The minimal polynomial of six Majorana fermions with four couplings

The γᵢ are Hermitian, with γᵢγⱼ + γⱼγᵢ = 2δᵢⱼ, and act on 8 states, of both fermion parities. A string is a Hermitian product such as iγ₁γ₂, and squares to 1. Without writing a matrix, find the lowest eigenvalue E₀ of
  (a) H = iγ₁γ₆ − 2γ₁γ₃γ₄γ₅ − γ₁γ₄γ₅γ₆ − 2γ₂γ₃γ₄γ₆
  (b) H = −2iγ₁γ₆ + 3γ₁γ₃γ₄γ₅ − 3γ₁γ₄γ₅γ₆ − 3γ₂γ₃γ₄γ₆
  (c) H = iγ₁γ₆ − 2γ₁γ₃γ₄γ₅ − 3γ₁γ₄γ₅γ₆ − 3γ₂γ₃γ₄γ₆

Bounds are rounded outwards (lower ones down, upper ones up). Percentages come from the rounded numbers as printed, and are rounded up.

(a) In H², only commuting pairs leave cross terms:
  2(iγ₁γ₆)(−γ₁γ₄γ₅γ₆) = 2iγ₄γ₅
  2(−2γ₁γ₃γ₄γ₅)(−2γ₂γ₃γ₄γ₆) = 8γ₁γ₂γ₅γ₆
  2(−γ₁γ₄γ₅γ₆)(−2γ₂γ₃γ₄γ₆) = 4γ₁γ₂γ₃γ₅
Multiplying on,
  H² = 10 + 2iγ₄γ₅ + 8γ₁γ₂γ₅γ₆ + 4γ₁γ₂γ₃γ₅
  H³ = 12iγ₁γ₆ − 36γ₁γ₃γ₄γ₅ − 20γ₁γ₄γ₅γ₆ − 40γ₂γ₃γ₄γ₆ + 4iγ₁γ₃ − 8iγ₂γ₅
  H⁴ = 184 + 40iγ₄γ₅ + 160γ₁γ₂γ₅γ₆ + 80γ₁γ₂γ₃γ₅

Try H⁴ = a + bH + cH² + dH³. Four of the coefficients require
  iγ₄γ₅: 2c = 40
  iγ₁γ₃: 4d = 0
  constant: a + 10c = 184
  iγ₁γ₆: b + 12d = 0
The only solution is a = −16, b = 0, c = 20, d = 0, and it fits every string. No lower degree works, so the eigenvalues are exactly the roots of x⁴ − 20x² + 16. The largest x² is 10 + 2√21 ≈ 19.1652, so E₀ = −√(10 + 2√21).

For comparison, start from the uniform mixture with γ₁γ₃γ₄γ₅ = γ₂γ₃γ₄γ₆ = 1. With c = cos θ and s = sin θ, U = exp(iθG/2) has U†PU = cP + i·sPG if P anticommutes with G. Apply U in turn for
  G = iγ₃γ₆, c₁ = 15/17, s₁ = 8/17
  G = γ₁γ₂γ₃γ₄, c₂ = 24/25, s₂ = 7/25
Only products of the fixed strings have nonzero means in the starting state, so ⟨iγ₁γ₆⟩ = −s₂ = −7/25, ⟨γ₁γ₃γ₄γ₅⟩ = c₁c₂ = 72/85, ⟨γ₁γ₄γ₅γ₆⟩ = s₁ = 8/17, ⟨γ₂γ₃γ₄γ₆⟩ = c₂ = 24/25. This gives ⟨H⟩ = −7/25 − 2·(72/85) − 8/17 − 2·(24/25) = −371/85 ≤ −4.3647. So −4.3779 ≤ E₀ ≤ −4.3778, and that state misses at most 0.31% of E₀.

(b) The cross terms are
  2(−2iγ₁γ₆)(−3γ₁γ₄γ₅γ₆) = −12iγ₄γ₅
  2(3γ₁γ₃γ₄γ₅)(−3γ₂γ₃γ₄γ₆) = −18γ₁γ₂γ₅γ₆
  2(−3γ₁γ₄γ₅γ₆)(−3γ₂γ₃γ₄γ₆) = 18γ₁γ₂γ₃γ₅
Multiplying on,
  H² = 31 − 12iγ₄γ₅ − 18γ₁γ₂γ₅γ₆ + 18γ₁γ₂γ₃γ₅
  H³ = −98iγ₁γ₆ + 147γ₁γ₃γ₄γ₅ − 171γ₁γ₄γ₅γ₆ − 201γ₂γ₃γ₄γ₆ + 36iγ₁γ₃ − 36iγ₂γ₅
  H⁴ = 1753 − 744iγ₄γ₅ − 1116γ₁γ₂γ₅γ₆ + 1116γ₁γ₂γ₃γ₅

Try H⁴ = a + bH + cH² + dH³. Four of the coefficients require
  iγ₄γ₅: −12c = −744
  iγ₁γ₃: 36d = 0
  constant: a + 31c = 1753
  iγ₁γ₆: −2b − 98d = 0
The only solution is a = −169, b = 0, c = 62, d = 0, which fits every string and gives x⁴ − 62x² + 169 = (x² − 6x − 13)(x² + 6x − 13). The factor x² + 6x − 13 first vanishes at −3 − √22 ≈ −7.69 and x² − 6x − 13 first vanishes at 3 − √22 ≈ −1.69. The lowest root is −3 − √22 ≈ −7.6904.

Dividing out that root leaves q(x) = x³ + (−3 − √22)x² + (−31 + 6√22)x − 39 + 13√22, with q(E₀) = −528 − 72√22, and the projector on the lowest level is
  q(H)/q(E₀) = (1/4)[1 + (i√22/11)γ₁γ₆ − (3√22/22)γ₁γ₃γ₄γ₅ + (4/13 + 27√22/286)γ₁γ₄γ₅γ₆ + (9/13 + 6√22/143)γ₂γ₃γ₄γ₆ − (i√22/11)γ₄γ₅ − (3√22/22)γ₁γ₂γ₅γ₆ + (3√22/22)γ₁γ₂γ₃γ₅ + (−6i/13 + 9i√22/143)γ₁γ₃ + (6i/13 − 9i√22/143)γ₂γ₅].
Its trace is 8·(1/4) = 2, the number of ground states, and each coefficient in the bracket is that string's mean over them. As a check, ⟨H⟩ = −2·(√22/11) + 3·(−3√22/22) − 3·(4/13 + 27√22/286) − 3·(9/13 + 6√22/143) = −3 − √22.

(c) The cross terms are
  2(iγ₁γ₆)(−3γ₁γ₄γ₅γ₆) = 6iγ₄γ₅
  2(−2γ₁γ₃γ₄γ₅)(−3γ₂γ₃γ₄γ₆) = 12γ₁γ₂γ₅γ₆
  2(−3γ₁γ₄γ₅γ₆)(−3γ₂γ₃γ₄γ₆) = 18γ₁γ₂γ₃γ₅
Multiplying on,
  H² = 23 + 6iγ₄γ₅ + 12γ₁γ₂γ₅γ₆ + 18γ₁γ₂γ₃γ₅
  H³ = 41iγ₁γ₆ − 82γ₁γ₃γ₄γ₅ − 129γ₁γ₄γ₅γ₆ − 147γ₂γ₃γ₄γ₆ + 12iγ₁γ₃ − 12iγ₂γ₅
  H⁴ = 1033 + 276iγ₄γ₅ + 552γ₁γ₂γ₅γ₆ + 828γ₁γ₂γ₃γ₅

Try H⁴ = a + bH + cH² + dH³. Four of the coefficients require
  iγ₄γ₅: 6c = 276
  iγ₁γ₃: 12d = 0
  constant: a + 23c = 1033
  iγ₁γ₆: b + 41d = 0
The only solution is a = −25, b = 0, c = 46, d = 0, which fits every string and gives x⁴ − 46x² + 25 = (x² − 6x − 5)(x² + 6x − 5). The factor x² + 6x − 5 first vanishes at −3 − √14 ≈ −6.74 and x² − 6x − 5 first vanishes at 3 − √14 ≈ −0.74. The lowest root is −3 − √14 ≈ −6.7417.

Now q(x) = x³ + (−3 − √14)x² + (−23 + 6√14)x − 15 + 5√14, with q(E₀) = −336 − 72√14, and
  q(H)/q(E₀) = (1/4)[1 − (i√14/14)γ₁γ₆ + (√14/7)γ₁γ₃γ₄γ₅ + (1/5 + 6√14/35)γ₁γ₄γ₅γ₆ + (4/5 + 3√14/70)γ₂γ₃γ₄γ₆ + (i√14/14)γ₄γ₅ + (√14/7)γ₁γ₂γ₅γ₆ + (3√14/14)γ₁γ₂γ₃γ₅ + (−2i/5 + 3i√14/35)γ₁γ₃ + (2i/5 − 3i√14/35)γ₂γ₅].
Its trace is 8·(1/4) = 2. As a check, ⟨H⟩ = −√14/14 − 2·(√14/7) − 3·(1/5 + 6√14/35) − 3·(4/5 + 3√14/70) = −3 − √14.